Bounding an observable with 2-RDM conditions: 6 electrons in 6 orbitals of Sc(NH₂)(CH₃)⁺ with its N–H4 bond stretched to 1.35 Å

Sc(NH₂)(CH₃)⁺, bent to 120°, with its N–H4 bond stretched from 1.02 to 1.35 Å. Bond lengths in Å: N–H3 1.02. We keep 6 electrons in 6 localized RHF/def2-SVP orbitals, and freeze the other 32. Filled in the mean field: 1 = σ(N–H3), 2 = σ(N–H4), 3 = p(N). Empty: 4 = d(Sc), 5 = σ*(N–H4), 6 = σ*(N–H3).

H = Σ h_pq E_pq + ½ Σ (pq|rs)(E_pq E_rs − δ_qr E_ps), where E_pq = a_p†a_q + b_p†b_q, and a and b annihilate up and down electrons. Our bounds are for this finite model, defined by these rounded integrals, with h_pq = h_qp, (pq|rs) = (qp|rs) = (rs|pq) and all others zero. Repulsion integrals under 6 were replaced by their mean field. All energies are in millihartree.
h11 = −3573, h22 = −3122, h33 = −3020, h44 = −1555, h55 = −2523, h66 = −2479, h12 = −152, h13 = 50, h15 = −37, h16 = −452, h23 = 38, h25 = −535, h26 = −40, h34 = −260, h35 = −12, h36 = 13, h45 = 5, h46 = 1, h56 = −2
(11|11) = 759, (11|22) = 447, (11|33) = 507, (11|44) = 236, (11|55) = 427, (11|66) = 675, (22|22) = 603, (22|33) = 458, (22|44) = 232, (22|55) = 581, (22|66) = 418, (33|33) = 568, (33|44) = 290, (33|55) = 436, (33|66) = 469, (44|44) = 523, (44|55) = 216, (44|66) = 224, (55|55) = 616, (55|66) = 402, (66|66) = 669
(12|12) = 26, (13|13) = 40, (15|15) = 22, (16|16) = 164, (23|23) = 26, (25|25) = 169, (26|26) = 17, (34|34) = 24, (35|35) = 18, (36|36) = 20, (56|56) = 17
(11|12) = 15, (11|16) = 55, (11|25) = 136, (11|26) = 23, (11|34) = 60, (11|35) = 6, (11|36) = −7, (22|12) = 33, (22|15) = 26, (22|16) = 100, (22|23) = −7, (22|25) = 43, (22|26) = 6, (22|34) = 49, (33|12) = 9, (33|13) = −14, (33|16) = 117, (33|23) = −8, (33|25) = 131, (33|34) = 58, (33|56) = −12, (44|12) = −7, (44|15) = −8, (44|16) = 33, (44|25) = 41, (44|26) = −7, (44|34) = −44, (44|56) = −8, (55|12) = 24, (55|15) = 23, (55|16) = 102, (55|34) = 48, (66|12) = 8, (66|16) = 10, (66|25) = 126, (66|26) = 19, (66|34) = 54
(12|15) = 22, (12|16) = 12, (12|25) = 8, (12|26) = 16, (12|34) = 6, (12|56) = 16, (13|14) = 10, (13|23) = 10, (13|35) = 7, (13|36) = 23, (13|46) = 7, (14|36) = 6, (15|16) = 6, (15|26) = 14, (15|56) = 16, (16|25) = 57, (16|26) = −6, (16|34) = 22, (16|56) = −6, (23|24) = 6, (23|35) = 19, (25|34) = 22, (26|56) = 16

We want two-sided bounds on A = n5n6, a charge correlation of σ*(N–H4) and σ*(N–H3), in the lowest singlet. Which conditions matter for it? The variational 2-RDM (two-electron reduced density matrix) lower bound, or bootstrap, is a semidefinite program. Its unknowns are the one- and two-body moments (expectation values), and it minimizes ⟨H⟩ under conditions that the true state meets. The moments that it finds, the minimizer, need not be those of any state. They can be taken real, and averaged over spin rotations. We start with the sum rules ⟨N⟩ = 6, ⟨E_pq N⟩ = 6⟨E_pq⟩ and ⟨S²⟩ = 0, and with ⟨O†O⟩ ≥ 0 for every O that removes two electrons (the P condition), adds two (Q) or moves one (G). To bound A, we minimize ⟨A⟩ or ⟨−A⟩ instead, with the ceiling ⟨H⟩ ≤ −12084.50, which is just above the energy of the trial state. At each step we try further conditions, going on to larger ones, up to a limit, if none gains much. We shortlist them by their results, and from that list keep the cheapest that narrows the range at least half as much as the best. Tables also give the gain in the energy bound.

For orbital 1, say, α1 = a1†a1, β1 = b1†b1, α1′ = 1 − α1, n1 = E11, m1 = 2 − n1, S1 is its spin, and z1, s1 and d1 project on zero, single and double occupation. A configuration lists the number of electrons in each orbital. We compare with a trial state, here the lowest singlet eigenvector, at −12084.505. Its main configurations, with their weights rounded down, are 222000 96.3%, 202020 2.1%, 022002 0.68%, 112011 0.23%, 211110 0.13%, 221100 0.09%. Numbers are computed in floating point unless they are called proved. Proved bounds are rounded outwards. Unproved energies and gains can be off by 1 in their last digit, as we round them so that they add up. Working uses the printed numbers, an expectation value given without working uses the unrounded moments, and a 0 may be a small number rounded.

The trial state has ⟨A⟩ = 0.0033. Adding λA to H, made Hermitian, would change its energy by λ⟨A⟩ − ½χλ² to second order, with χ = 0.00561 per hartree. So actual states with a small extra energy g can shift ⟨A⟩ by about √(2χg). P, Q and G bound the energy by −12086.781, which is g = 2.281 below the ceiling, and that suggests a range of ±0.0051. Diagonalizing H + λA for all λ shows that actual singlet states within that g shift it by −0.0031 and +0.0075 at most.

Step 1. The range is 0.0004 to 0.0421, a width of 0.0417. We always look at the end that is further from the trial state's value. Here that is the upper end, the minimizer of ⟨−A⟩. We show a few of the moments, rounded, in units of 10⁻⁴. We mostly pick ones that differ a lot from the trial state's, or that A or a test below depends on.
moment | meaning | trial state | minimizer
d6 | σ*(N–H3) doubly occupied | 74 | 118
m1n5 | holes in σ(N–H3) times electrons in σ*(N–H4) | 40 | 377
m2n6 | holes in σ(N–H4) times electrons in σ*(N–H3) | 37 | 389
n5n6 | electrons in σ*(N–H4) times electrons in σ*(N–H3) | 33 | 421
S2·S6 | spin correlation of σ(N–H4) and σ*(N–H3) | 6 | 22
S5·S6 | spin correlation of σ*(N–H4) and σ*(N–H3) | −12 | −22
E61² | a pair from σ(N–H3) to σ*(N–H3) | −1674 | −2089
Against the trial state, the minimizer changes the terms of H that move no electrons by +12.02. Among the others, it saves most on moving a pair from σ(N–H3) to σ*(N–H3) (−6.80), then a pair from σ(N–H4) to σ*(N–H4) (−2.44).
With K = n4 + n5 + n6 electrons excited, ⟨K(K − 1)⟩/⟨K⟩ would be 1 for double excitations alone. It is 1.02 in the trial state and 1.97 in the minimizer, whose excitations come in larger bunches.

To find the numbered tests, we scan thousands of simple inequalities at the minimizer, and pick a few that it breaks, favouring short ones with a large estimated gain. For contrast, we sometimes add one that it meets.

(1) The spin of σ(N–H4) can couple to σ*(N–H3) only while that holds one electron, and S2·S6 is −¾ in a singlet and ¼ in a triplet. So S2·S6 ≤ ¼ s6.
⟨¼ s6 − S2·S6⟩ = ¼(25) − 22 = −15.75, which is impossible. The trial state gives 2.

Erdahl's T1 condition is ⟨O†O + OO†⟩ ≥ 0 for any sum O of products of three annihilators. The three-body terms cancel.
(2) This tests the amplitude for moving a pair from σ(N–H4) to σ*(N–H4) with the T1 operators u = a2b2a6, v = a1a2b5 and w = a5b5a6, writing (u,v) for ⟨u†v + vu†⟩.
(u,u) = ⟨α2β2α6 + α2′β2′α6′⟩ = ⟨½ n6 + z2 − ½ m2n6⟩ = ½(261) + 249 − ½(389) = 185
(v,v) = ⟨α1α2β5 + α1′α2′β5′⟩ = ⟨½ n5 + ¼ m1m2 − ¼ m1n5 − ¼ m2n5 + ⅓ S1·S2 − ⅓ S1·S5 − ⅓ S2·S5⟩ = ½(543) + ¼(341) − ¼(377) − ¼(1038) + ⅓(−24) − ⅓(21) − ⅓(−27) = −3, which is already impossible
(w,w) = ⟨α5β5α6 + α5′β5′α6′⟩ = ⟨1 − n5 − ½ n6 + d5 + ½ n5n6⟩ = 10000 − 543 − ½(261) + 253 + ½(421) = 9790
(u,v) = ⟨a6†b2†b5a1⟩ = ⟨⅙ E21E65 + ⅓ E61E25⟩ = ⅙(−193) + ⅓(251) = 51.5
(u,w) = ⟨a5†b5†b2a2⟩ = ⟨½ E52²⟩ = ½(−3085) = −1542.5
(v,w) = ⟨−a5†a6†a2a1⟩ = ⟨−⅙ E51E62 + ⅙ E61E52⟩ = −⅙(139) + ⅙(−859) ≈ −166
For O = 7u − 4v + w, (O,O) = 49(185) + 16(−3) + 9790 − 56(51.5) + 14(−1542.5) − 8(−166) = −4344, which is impossible. The trial state gives 2762.

(3) The spin of σ*(N–H3) can't pair fully with σ(N–H3) and σ*(N–H4) at once. They have spin j ≤ 1, and its product with a spin ½ is at least −(j + 1)/2. So S6·(S1 + S5) ≥ −s6.
⟨s6 + S1·S6 + S5·S6⟩ = 25 + (−17) + (−22) = −14, which is impossible. The trial state gives 3.4.

T2 is like T1, but for products of a creator followed by two annihilators. Braces limit O to some orbitals. Three sets in braces give the orbitals for each of O's three factors. Doublet or quartet limits O to that spin. We can ask that a few orbitals have a positive reduced density matrix, with only the electron numbers and spins that the other orbitals can complete. Its higher moments are new unknowns, shared with any other condition on those orbitals. A triangle inequality says that the probabilities of an occupation pattern on three spin orbitals and of its opposite have a nonnegative sum. The Brillouin conditions are ⟨[H, E_pq]⟩ = 0, which holds in any eigenstate.
A condition's cost is its number of Lagrange multipliers: one for an equation or inequality, and r(r + 1)/2 for each spin block with r rows, which makes 2034 for P, Q and G.
To search for good orbitals for a type of condition, we estimate the gains of many choices for the end that we look at, solve with up to three of the most promising, and list the best for that end. Other candidates may just take the orbitals of a numbered test. In all we solve with 13 conditions, and list 10.
condition | cost | energy gain | least ⟨A⟩ | greatest ⟨A⟩ | width
(2) alone | 1 | 0.000 | 0.0004 | 0.0363 | 0.0359
(3) alone | 1 | 0.019 | 0.0004 | 0.0411 | 0.0407
density matrix of {2,6} | 15 | 0.050 | 0.0004 | 0.0400 | 0.0396
Brillouin conditions | 15 | 0.000 | 0.0004 | 0.0421 | 0.0417
(1) for every choice of orbitals | 30 | 0.056 | 0.0004 | 0.0390 | 0.0386
quartet T2 on {2,5,6} | 45 | 0.095 | 0.0004 | 0.0319 | 0.0315
(3) for every choice of orbitals | 60 | 0.033 | 0.0004 | 0.0398 | 0.0394
T1 on {2,5}{5,6}{1,2,5} | 101 | 0.538 | 0.0006 | 0.0255 | 0.0249
T2 on {5,6}†{1,2}{5,6} | 172 | 0.670 | 0.0005 | 0.0328 | 0.0323
all triangle inequalities | 440 | 0.053 | 0.0005 | 0.0407 | 0.0402
The Brillouin conditions close 0% of the energy gap, and 0% of the range. We keep quartet T2 on {2,5,6}.

Step 2. We look at the upper end, the minimizer of ⟨−A⟩.
moment | meaning | trial state | minimizer
d6 | σ*(N–H3) doubly occupied | 74 | 125
m2n6 | holes in σ(N–H4) times electrons in σ*(N–H3) | 37 | 282
n5n6 | electrons in σ*(N–H4) times electrons in σ*(N–H3) | 33 | 319
S2·S6 | spin correlation of σ(N–H4) and σ*(N–H3) | 6 | 12
E61² | a pair from σ(N–H3) to σ*(N–H3) | −1674 | −2100
⟨K(K − 1)⟩/⟨K⟩ is 1.76, against 1.02 in the trial state.

(4) W = S1·S6 − 2 S2·S6 vanishes unless σ*(N–H3) has an unpaired electron. If only orbital 1 has one too, W ≥ −¾, and if only 2 has, W ≥ −½. If both have, W is −¼ in the quartet and ¼ ± ½√7 in the doublets. So, rounding down, W ≥ −(9/8) s6.
⟨(9/8) s6 + S1·S6 − 2 S2·S6⟩ = (9/8)(21) + (−16) − 2(12) ≈ −16.4, which is impossible. The trial state gives 7.7.

(5) This tests the amplitude for moving a pair from σ(N–H4) to σ*(N–H4) with the T2 operators u = b5†a2a6, v = b5†a1a5 and w = b2†a5a6.
(u,u) = ⟨α2β5′α6 + α2′β5α6′⟩ = ⟨½ n6 + ¼ m2n5 − ¼ m2n6 − ¼ n5n6 + ⅓ S2·S5 + ⅓ S2·S6 + ⅓ S5·S6⟩ = 238
(v,v) = ⟨α1α5β5′ + α1′α5′β5⟩ = ⟨½ n5 − d5 + ⅔ S1·S5⟩ = 24
(w,w) = ⟨β2′α5α6 + β2α5′α6′⟩ = ⟨1 − ½ m2 − ½ n5 − ½ n6 + ¼ m2n5 + ¼ m2n6 + ¼ n5n6 + ⅓ S2·S5 + ⅓ S2·S6 + ⅓ S5·S6⟩ = 9730
(u,v) = ⟨a2†a6†a5a1⟩ = ⟨⅙ E21E65 − ⅙ E61E25⟩ = −81
(u,w) = ⟨−a5†b5†b2a2⟩ = ⟨−½ E52²⟩ = 1520
(v,w) = ⟨a6†b5†b2a1⟩ = ⟨⅙ E51E62 + ⅓ E61E52⟩ = −297
For O = 8u + 7v − w, (O,O) = 64(238) + 49(24) + 9730 + 112(−81) − 16(1520) − 14(−297) = −3096, which is impossible. The trial state gives 2381.

The stability condition is ⟨[O†, [H, O]]⟩ ≥ 0 for every combination O of the E_pq, which keeps N and S and so can't lower the energy.
We solve with 14 conditions, and list 10.
condition | cost | energy gain | least ⟨A⟩ | greatest ⟨A⟩ | width
(4) alone | 1 | 0.037 | 0.0004 | 0.0314 | 0.0310
(5) alone | 1 | 0.000 | 0.0004 | 0.0269 | 0.0265
Brillouin conditions | 15 | 0.001 | 0.0004 | 0.0318 | 0.0314
T1 on {1,2,6} | 37 | 0.045 | 0.0005 | 0.0312 | 0.0307
doublet T1 on {1,6}{2,5}{1,2,5} | 105 | 0.577 | 0.0005 | 0.0221 | 0.0216
density matrix of {1,5,6} | 105 | 0.243 | 0.0006 | 0.0210 | 0.0204
density matrix of {1,2,6} | 105 | 0.156 | 0.0006 | 0.0238 | 0.0232
quartet T2 on {1,2,3,5}†{1,5,6}{2,5,6} | 300 | 0.493 | 0.0006 | 0.0232 | 0.0226
all triangle inequalities | 440 | 0.041 | 0.0005 | 0.0314 | 0.0309
stability condition | 666 | 0.000 | 0.0004 | 0.0319 | 0.0315
We keep the density matrix of {1,5,6}.

Step 3. We look at the upper end, the minimizer of ⟨−A⟩.
moment | meaning | trial state | minimizer
m1n5 | holes in σ(N–H3) times electrons in σ*(N–H4) | 40 | 177
m1n6 | holes in σ(N–H3) times electrons in σ*(N–H3) | 317 | 454
m2n6 | holes in σ(N–H4) times electrons in σ*(N–H3) | 37 | 197
n5n6 | electrons in σ*(N–H4) times electrons in σ*(N–H3) | 33 | 210
E61² | a pair from σ(N–H3) to σ*(N–H3) | −1674 | −1854
⟨K(K − 1)⟩/⟨K⟩ is 1.61, against 1.02 in the trial state.

(6) Let T = S3 + S4 + S6, the spin of p(N), d(Sc) and σ*(N–H3), and X = s4 − s3 − s6. If just 4 is singly occupied, X = 1 and a spin is left over, so T² ≥ ¾. Otherwise X ≤ 0. So T² ≥ ¾X.
⟨T² − ¾X⟩ = ⟨(3/2) s3 + (3/2) s6 + 2 S3·S4 + 2 S3·S6 + 2 S4·S6⟩ = (3/2)(37) + (3/2)(31) + 2(−24) + 2(2) + 2(−21) = 16, so it holds. The trial state gives 48.

(7) This tests the amplitude for moving two electrons from σ(N–H3) and σ*(N–H4) to σ(N–H4) and σ*(N–H3) with the T2 operators u = E56a1, v = E21a1 and w = E51a6.
(u,u) = ⟨n6 + ½ m1n5 − ½ m1n6 − ½ n5n6 − 2 S5·S6⟩ = 16
(v,v) = ⟨½ m2 + z1 − ½ m1m2⟩ = 298
(w,w) = ⟨n6 + ½ m1n5 − ½ m1n6 − ½ n5n6 − 2 S1·S5⟩ = 13
(u,v) = ⟨½ E21E65⟩ = −134
(u,w) = ⟨−½ n6 − ¼ m1n5 + ¼ m1n6 + ¼ n5n6 + S1·S5 − S1·S6 + S5·S6⟩ = 7
(v,w) = ⟨−½ E21E65 − ½ E61E25⟩ = −6
For O = 2u + v + w, (O,O) = 4(16) + 298 + 13 + 4(−134) + 4(7) + 2(−6) = −145, which is impossible. The trial state gives 77.

(8) This tests the amplitude for moving two electrons from σ(N–H3) and σ*(N–H4) to σ(N–H4) and σ*(N–H3) with the T1 operators u = a1a5b6, v = a1b5a6 and w = a2a6b6.
(u,u) = ⟨α1α5β6 + α1′α5′β6′⟩ = ⟨½ m1 − ¼ m1n5 − ¼ m1n6 + ¼ n5n6 + ⅓ S1·S5 − ⅓ S1·S6 − ⅓ S5·S6⟩ = 20
(v,v) = ⟨α1β5α6 + α1′β5′α6′⟩ = ⟨½ m1 − ¼ m1n5 − ¼ m1n6 + ¼ n5n6 − ⅓ S1·S5 + ⅓ S1·S6 − ⅓ S5·S6⟩ = 10
(w,w) = ⟨α2α6β6 + α2′α6′β6′⟩ = ⟨½ m2 + d6 − ½ m2n6⟩ = 287
(u,v) = ⟨−a5†b6†b5a6⟩ = ⟨⅔ S5·S6⟩ = −1
(u,w) = ⟨a2†a6†a5a1⟩ = ⟨⅙ E21E65 − ⅙ E61E25⟩ = −92
(v,w) = ⟨−a2†b6†b5a1⟩ = ⟨−⅓ E21E65 − ⅙ E61E25⟩ = 43
For O = 5u − 3v + 2w, (O,O) = 25(20) + 9(10) + 4(287) − 30(−1) + 20(−92) − 12(43) = −588, which is impossible. The trial state gives 187.

T2′ extends T2 by letting each of its two squares add its own single annihilators, on any of the same orbitals, to O.
We solve with 12 conditions, and list 10.
condition | cost | energy gain | least ⟨A⟩ | greatest ⟨A⟩ | width
(7) alone | 1 | 0.061 | 0.0006 | 0.0187 | 0.0181
(8) with any coefficients | 6 | 0.371 | 0.0006 | 0.0193 | 0.0187
Brillouin conditions | 15 | 0.004 | 0.0006 | 0.0207 | 0.0201
density matrix of {2,5,6} | 105 | 0.085 | 0.0006 | 0.0184 | 0.0178
density matrix of {3,4,6} | 105 | 0.098 | 0.0006 | 0.0204 | 0.0198
T1 on {1,6}{2,5}{2,5,6} | 115 | 0.533 | 0.0006 | 0.0165 | 0.0159
T1 on {1,2,5,6} | 220 | 0.683 | 0.0007 | 0.0152 | 0.0145
density matrices of {1,3,6}, {2,5,6} and {3,4,6} | 315 | 0.326 | 0.0007 | 0.0173 | 0.0166
T2′ on {1,5,6}†{2,5}{2,5,6} | 573 | 0.529 | 0.0006 | 0.0162 | 0.0156
stability condition | 666 | 0.000 | 0.0006 | 0.0210 | 0.0204
We keep T1 on {1,6}{2,5}{2,5,6}.

Step 4. We look at the upper end, the minimizer of ⟨−A⟩.
moment | meaning | trial state | minimizer
m3 | holes in p(N) | 54 | 124
z3 | p(N) empty | 11 | 42
n5n6 | electrons in σ*(N–H4) times electrons in σ*(N–H3) | 33 | 165
S3·S6 | spin correlation of p(N) and σ*(N–H3) | 2 | 11
E61E52 | electrons from σ(N–H3) to σ*(N–H3) and from σ(N–H4) to σ*(N–H4) | −838 | −970
⟨K(K − 1)⟩/⟨K⟩ is 1.48, against 1.02 in the trial state.

(9) W = S3·S4 − S3·S6 vanishes unless p(N) has an unpaired electron. If only orbital 4 has one too, W ≥ −¾, and if only 6 has, W ≥ −¼. If both have, W is 0 in the quartet and ±½√3 in the doublets. So, rounding down, W ≥ −⅞ s3.
⟨⅞ s3 + S3·S4 − S3·S6⟩ = −6, which is impossible. The trial state gives 4.3.

(10) This tests the amplitude for moving two electrons from σ(N–H3) and σ*(N–H4) to σ(N–H4) and σ*(N–H3) with the T2 operators u = b5†a1b6, v = b2†a1b1 and w = b5†b2a5.
(u,u) = ⟨α1β5′β6 + α1′β5β6′⟩ = ⟨½ n6 + ¼ m1n5 − ¼ m1n6 − ¼ n5n6 + ⅓ S1·S5 − ⅓ S1·S6 − ⅓ S5·S6⟩ = ½(238) + ¼(127) − ¼(398) − ¼(165) + ⅓(4) − ⅓(−16) − ⅓(−12) ≈ 20.7
(v,v) = ⟨α1β1β2′ + α1′β1′β2⟩ = ⟨½ m2 + z1 − ½ m1m2⟩ = ½(531) + 89 − ½(100) = 304.5
(w,w) = ⟨β2α5β5′ + β2′α5′β5⟩ = ⟨½ n5 − d5 − ⅔ S2·S5⟩ = ½(552) − 252 − ⅔(−28) ≈ 43
(u,v) = ⟨b2†b6†b5b1⟩ = ⟨⅙ E21E65 − ⅙ E61E25⟩ = ⅙(−255) − ⅙(262) ≈ −86
(u,w) = ⟨−a1†b6†b2a5⟩ = ⟨−⅙ E12E65 − ⅓ E62E15⟩ = −⅙(−23) − ⅓(−26) = 12.5
(v,w) = 0
For O = 4u + v − w, (O,O) = 16(20.7) + 304.5 + 43 + 8(−86) − 8(12.5) − 2(0) ≈ −109, which is impossible. The trial state gives 130.

We solve with 14 conditions, and list 10.
condition | cost | energy gain | least ⟨A⟩ | greatest ⟨A⟩ | width
(9) alone | 1 | 0.003 | 0.0006 | 0.0165 | 0.0159
Brillouin conditions | 15 | 0.010 | 0.0006 | 0.0164 | 0.0158
density matrix of {3,4,6} | 105 | 0.024 | 0.0007 | 0.0165 | 0.0158
T2 on {1,2,5}†{1}{1,2,6} | 141 | 0.001 | 0.0006 | 0.0158 | 0.0152
quartet T1 | 210 | 0.028 | 0.0007 | 0.0163 | 0.0156
density matrices of {1,2,5} and {1,3,6} | 210 | 0.158 | 0.0007 | 0.0149 | 0.0142
quartet T2 on {1,2,5,6} | 300 | 0.215 | 0.0007 | 0.0141 | 0.0134
T2 on {2,5}†{1,2}{1,5,6} | 308 | 0.000 | 0.0006 | 0.0155 | 0.0149
stability condition | 666 | 0.000 | 0.0006 | 0.0165 | 0.0159
density matrix of {1,2,5,6} | 860 | 0.530 | 0.0008 | 0.0083 | 0.0075
We keep the density matrix of {1,2,5,6}.

Step 5. We look at the upper end, the minimizer of ⟨−A⟩.
moment | meaning | trial state | minimizer
m2m3 | holes in σ(N–H4) times holes in p(N) | 17 | 62
m3n4 | holes in p(N) times electrons in d(Sc) | 62 | 101
n5n6 | electrons in σ*(N–H4) times electrons in σ*(N–H3) | 33 | 83
E61² | a pair from σ(N–H3) to σ*(N–H3) | −1674 | −1720
E61E52 | electrons from σ(N–H3) to σ*(N–H3) and from σ(N–H4) to σ*(N–H4) | −838 | −1002
⟨K(K − 1)⟩/⟨K⟩ is 1.25, against 1.02 in the trial state.

(11) This tests the amplitude for moving a pair from σ(N–H4) to p(N) with the T2 operators u = a2†a3a4, v = b3†b2a4 and w = β5a4.
(u,u) = ⟨α2′α3α4 + α2α3′α4′⟩ = ⟨½ m3 − ¼ m2m3 + ¼ m2n4 − ¼ m3n4 − ⅓ S2·S3 − ⅓ S2·S4 + ⅓ S3·S4⟩ = ½(79) − ¼(62) + ¼(48) − ¼(101) − ⅓(2) − ⅓(−3) + ⅓(−27) ≈ 2.1
(v,v) = ⟨β2β3′α4 + β2′β3α4′⟩ = ⟨½ m2 − ¼ m2m3 − ¼ m2n4 + ¼ m3n4 − ⅓ S2·S3 − ⅓ S2·S4 + ⅓ S3·S4⟩ = ½(526) − ¼(62) − ¼(48) + ¼(101) − ⅓(2) − ⅓(−3) + ⅓(−27) ≈ 252
(w,w) = ⟨α4β5 + α4′β5⟩ = ⟨½ n5⟩ = ½(529) = 264.5
(u,v) = ⟨a3†b3†b2a2⟩ = ⟨½ E32²⟩ = ½(61) = 30.5
(u,w) = ⟨a3†a2β5⟩ = ⟨⅓ E32n5 + ⅙ E52E35⟩ = ⅓(−88) + ⅙(37) ≈ −23.2
(v,w) = ⟨b3†b2β5⟩ = ⟨⅙ E32n5 − ⅙ E52E35⟩ = ⅙(−88) − ⅙(37) ≈ −20.8
For O = 11u − v + w, (O,O) = 121(2.1) + 252 + 264.5 − 22(30.5) + 22(−23.2) − 2(−20.8) ≈ −369, which is impossible. The trial state gives 351.

We solve with 24 conditions, and list 10. From a long list like this one we also drop some at random, but never the best of all for that end.
condition | cost | energy gain | least ⟨A⟩ | greatest ⟨A⟩ | width
(11) with any coefficients | 6 | 0.018 | 0.0008 | 0.0082 | 0.0074
Brillouin conditions | 15 | 0.008 | 0.0008 | 0.0083 | 0.0075
density matrix of {2,3,4} | 105 | 0.106 | 0.0009 | 0.0080 | 0.0071
all triangle inequalities | 440 | 0.008 | 0.0008 | 0.0083 | 0.0075
stability condition | 666 | 0.000 | 0.0008 | 0.0083 | 0.0075
density matrix of {1,3,4,6} | 860 | 0.347 | 0.0012 | 0.0070 | 0.0058
T1 on {1,2,3,5,6} | 875 | 0.236 | 0.0011 | 0.0072 | 0.0061
T2 on {1,3,4,6} | 2380 | 0.257 | 0.0011 | 0.0075 | 0.0064
all of T1 | 2695 | 0.473 | 0.0014 | 0.0060 | 0.0046
T2 on {1,2,3,4,5,6}†{2,3}{2,3,4,5} | 3093 | 0.193 | 0.0010 | 0.0076 | 0.0066
We keep the density matrix of {1,3,4,6}.

Step 6. We look at the upper end, the minimizer of ⟨−A⟩.
moment | meaning | trial state | minimizer
m2m3 | holes in σ(N–H4) times holes in p(N) | 17 | 57
m2n5 | holes in σ(N–H4) times electrons in σ*(N–H4) | 932 | 988
m3n5 | holes in p(N) times electrons in σ*(N–H4) | 25 | 63
n5n6 | electrons in σ*(N–H4) times electrons in σ*(N–H3) | 33 | 70
E61E52 | electrons from σ(N–H3) to σ*(N–H3) and from σ(N–H4) to σ*(N–H4) | −838 | −1003

(12) This tests the amplitude for moving a pair from σ(N–H4) to p(N) with the T1 operators u = a2b2a5, v = a3b3a5 and w = a1b1a5.
(u,u) = ⟨α2β2α5 + α2′β2′α5′⟩ = ⟨½ n5 + z2 − ½ m2n5⟩ = ½(525) + 234 − ½(988) = 2.5
(v,v) = ⟨α3β3α5 + α3′β3′α5′⟩ = ⟨½ n5 + z3 − ½ m3n5⟩ = ½(525) + 17 − ½(63) = 248
(w,w) = ⟨α1β1α5 + α1′β1′α5′⟩ = ⟨½ n5 + z1 − ½ m1n5⟩ = ½(525) + 75 − ½(62) = 306.5
(u,v) = ⟨a3†b3†b2a2⟩ = ⟨½ E32²⟩ = ½(62) = 31
(u,w) = ⟨a2†b2†b1a1⟩ = ⟨½ E21²⟩ = ½(41) = 20.5
(v,w) = ⟨a3†b3†b1a1⟩ = ⟨½ E31²⟩ = ½(29) = 14.5
For O = 19u − 2v − w, (O,O) = 361(2.5) + 4(248) + 306.5 − 76(31) − 38(20.5) + 4(14.5) = −876, which is impossible. The trial state gives 201.

We solve with 20 conditions, and list 10.
condition | cost | energy gain | least ⟨A⟩ | greatest ⟨A⟩ | width
(12) alone | 1 | 0.019 | 0.0012 | 0.0068 | 0.0056
Brillouin conditions | 15 | 0.017 | 0.0012 | 0.0068 | 0.0056
T1 on {5}{1,2,3}{1,2,3} | 51 | 0.022 | 0.0012 | 0.0068 | 0.0056
density matrices of {2,3,4}, {2,3,5} and {2,4,5} | 315 | 0.055 | 0.0013 | 0.0064 | 0.0051
all triangle inequalities | 440 | 0.000 | 0.0012 | 0.0070 | 0.0058
stability condition | 666 | 0.000 | 0.0012 | 0.0070 | 0.0058
density matrix of {1,2,3,5} | 860 | 0.170 | 0.0015 | 0.0057 | 0.0042
quartet T2 on {1,2,3,4}†{1,3,4,5,6}{2,3,4,5,6} | 1830 | 0.087 | 0.0014 | 0.0062 | 0.0048
all of T1 | 2695 | 0.163 | 0.0015 | 0.0057 | 0.0042
T2 on {1,2,3,4,5,6}†{1,2,3,5}{1,3,4,5} | 11421 | 0.177 | 0.0015 | 0.0059 | 0.0044
We keep the density matrix of {1,2,3,5}.

For comparison, we add whole conditions to P, Q and G in place of ours.
condition | cost | energy gap | width | width with the Brillouin conditions too
all of T1 | 2695 | 0.536 | 0.0108 | 0.0108
all of T2′ | 30201 | 0.052 | 0.0022 | 0.0022

For the conditions that we kept, the Lagrange multipliers write A and −A as constants plus terms with nonnegative expectation values (sum-of-squares certificates, too long to print). Rounding them and the trial state, checking in exact arithmetic and rounding the result outwards proves 0.0014 ≤ ⟨A⟩ ≤ 0.0058.